The 3dσ level of ClH¹⁷⁺ at R = 2 bohr

An electron in ℝ³ has H = −½Δ − 17/r_A − 1/r_B in atomic units, with A and B fixed 2 apart. In ξ = (r_A+r_B)/2 and η = (r_B−r_A)/2, 3dσ has axial angular momentum m = 0, no node in ξ and 2 nodes in η. We enclose the 3dσ eigenvalue E.

Bounds are rounded outwards (lower ones down, upper ones up). Gaps and percentages come from the printed numbers, unless stated otherwise.

At R = 0 the level is the 3d state of charge 18, at −18. 1sσ, 2pσ and 3dσ never cross, so at large R they end at −289/2 (n = 1 on A), −289/8 (n = 2 on A) and −289/18 (n = 3 on A), 3dσ with parabolic numbers n₁ = 0, n₂ = 2. The multipole series −289/18 − 1/R − 9/(17R²) − 72/(289R³) estimates −16.7191, without proof.

With E = −(1/2)p², 2r_Ar_B(H−E) splits into
X = −∂(ξ²−1)∂ + p²(ξ²−1) − 36ξ on ξ > 1 and Y = −∂(1−η²)∂ + p²(1−η²) − 32η on |η| < 1.
Let α be X's lowest eigenvalue, and β Y's third. Both grow with p, and they cancel at the p of 3dσ. So any p and λ with α ≥ λ ≥ −β prove E ≥ −(1/2)p², and the reverse inequalities prove the reverse.

For a lower bound take p = 5.85 and λ = −26.7, and put ν = 36/2p = 40/13 and x = 11.7(ξ−1). Expand in Laguerre functions, f = e^(−x/2) Σ cₖLₖ(x). X is the diagonal 23.4(k+1/2) − ν(ν−1) − 36, plus D†D with D = x d/dx + x/2 − 27/13. D†D is a sum of squares that link neighbouring k. Dropping the squares that reach k ≥ 2 can only lower X + 26.7. It leaves a diagonal tail ≥ 42.8 and this form, exact in the proof and rounded here:
−3.991c₀² + 19.41c₁² + (2.077c₀ + c₁)².
Gaussian elimination, here and below on the exact form, gives the pivots 0.323 (c₀), 7.06 (c₁). Each negative one counts an eigenvalue under λ, and with no negative pivot, α ≥ −26.7.

On series Σ (2l+1)uₗPₗ(η) of Legendre polynomials, Y − 26.7 has the form Σ [(2l+1)(l²+l−58.7)uₗ² + 32(l+1)(uₗ−uₗ₊₁)² + 34.2225(l+1)(l+2)(uₗ−uₗ₊₂)²/(2l+3)]. Dropping the squares that reach l ≥ 10 leaves a tail ≥ 51.3 and this symmetric 10×10 band matrix:
l | diagonal | to l+1 | to l+2 | pivot
0 | −3.885 | −32 | −22.82 | −3.89
1 | −33.03 | −64 | −41.07 | 231
2 | −22.02 | −96 | −58.67 | 45.4
3 | 14.22 | −128 | −76.05 | −114
4 | 91.70 | −160 | −93.33 | 456
5 | 222.9 | −192 | −110.6 | 274
6 | 420.0 | −224 | −127.8 | 263
7 | 695.0 | −256 | −144.9 | 303
8 | 897.9 | −288 | – | 300
9 | 1028 | – | – | 187
With 2 negative pivots, β ≥ 26.7 and E ≥ −(1/2)(5.85)² ≥ −17.12.

For an upper bound keep every square, but set the coefficients with k ≥ 2 or l ≥ 10 to zero, which can only raise α and β. At p = 5.75, λ = −26.7 and ν = 72/23, X + 26.7 gives
−4.469c₀² + 18.53c₁² + (2.130c₀ + c₁)² + (1.130c₁)²,
which is about −2.3 at (c₀, c₁) = (6, −1), so α < −26.7. Y − 26.7 gives Σ [(2l+1)(l²+l−58.7)uₗ² + 32(l+1)(uₗ−uₗ₊₁)² + 33.0625(l+1)(l+2)(uₗ−uₗ₊₂)²/(2l+3)]:
l | diagonal | to l+1 | to l+2 | pivot
0 | −4.658 | −32 | −22.04 | −4.66
1 | −34.43 | −64 | −39.68 | 185
2 | −24.78 | −96 | −56.68 | 38.3
3 | 10.25 | −128 | −73.47 | −154
4 | 86.55 | −160 | −90.17 | 384
5 | 216.6 | −192 | −106.8 | 246
6 | 412.5 | −224 | −123.4 | 225
7 | 686.3 | −256 | −140.0 | 208
8 | 1050 | −288 | – | 105
9 | 1516 | – | – | −1722
With 3 negative pivots, β < 26.7 and E < −16.53.

Keeping N Laguerre and L Legendre terms, and tuning p, gives these bounds on E. The spreads are the distances between the two bounds on α, and on β, at the true p.
N | L | α spread | β spread | lower | upper | gap/(−E) | time
0 | 0 | – | – | −477 | none | – | 6 ms
2 | 4 | 0.01 | 41 | −181 | −9 | 1028% | 9 ms
2 | 6 | 0.01 | 24 | −44.4 | −13.5 | 185% | 9 ms
2 | 8 | 0.01 | 5 | −19.1 | −16.0 | 19% | 7 ms
2 | 10 | 0.01 | 0.4 | −16.96 | −16.69 | 1.6% | 9 ms
2 | 12 | 0.01 | 0.009 | −16.741 | −16.727 | 0.084% | 9 ms
3 | 14 | 3×10⁻⁷ | 7×10⁻⁵ | −16.729028 | −16.728987 | 0.00025% | 9 ms
3 | 16 | 3×10⁻⁷ | 3×10⁻⁷ | −16.72899082 | −16.72899049 | 2.0×10⁻⁶% | 10 ms
The first row, with no squares, solves 2p + 18/p − 324/p² = 62. With long cuts but one whole group of squares omitted, the bound is −128 without p²(1−η²) (665% too low), −43.4 without 32(1−η) (159% too low) and −18.9 without D†D (13% too low). The estimate −16.7191 was 0.059% too high.

Uncertified, the eigenfunctions of X and Y for 3dσ have ⟨ξ⟩ = 1.106, ⟨ξ²⟩ = 1.233, ⟨η⟩ = 0.520 and ⟨η²⟩ = 0.367. So ⟨1/r_A⟩ = (1.106 + 0.520)/(1.233 − 0.367) = 1.88, ⟨1/r_B⟩ = (1.106 − 0.520)/(1.233 − 0.367) = 0.677. Their unrounded values give ⟨−½Δ⟩ = 15.8 and, by the virial theorem, dE/dR = 0.45.

Changing B's charge at R = 2, cuts that reach a gap of 0.01% before rounding give:
Z_B | p | N | L | E
0 | 5.7 | 3 | 13 | [−16.056, −16.055]
0.25 | 5.7 | 3 | 13 | [−16.224, −16.223]
0.5 | 5.7 | 3 | 13 | [−16.393, −16.391]
0.75 | 5.8 | 3 | 13 | [−16.561, −16.560]
1 | 5.8 | 3 | 13 | [−16.730, −16.728]
1.25 | 5.8 | 3 | 13 | [−16.899, −16.898]
1.5 | 5.8 | 3 | 13 | [−17.069, −17.067]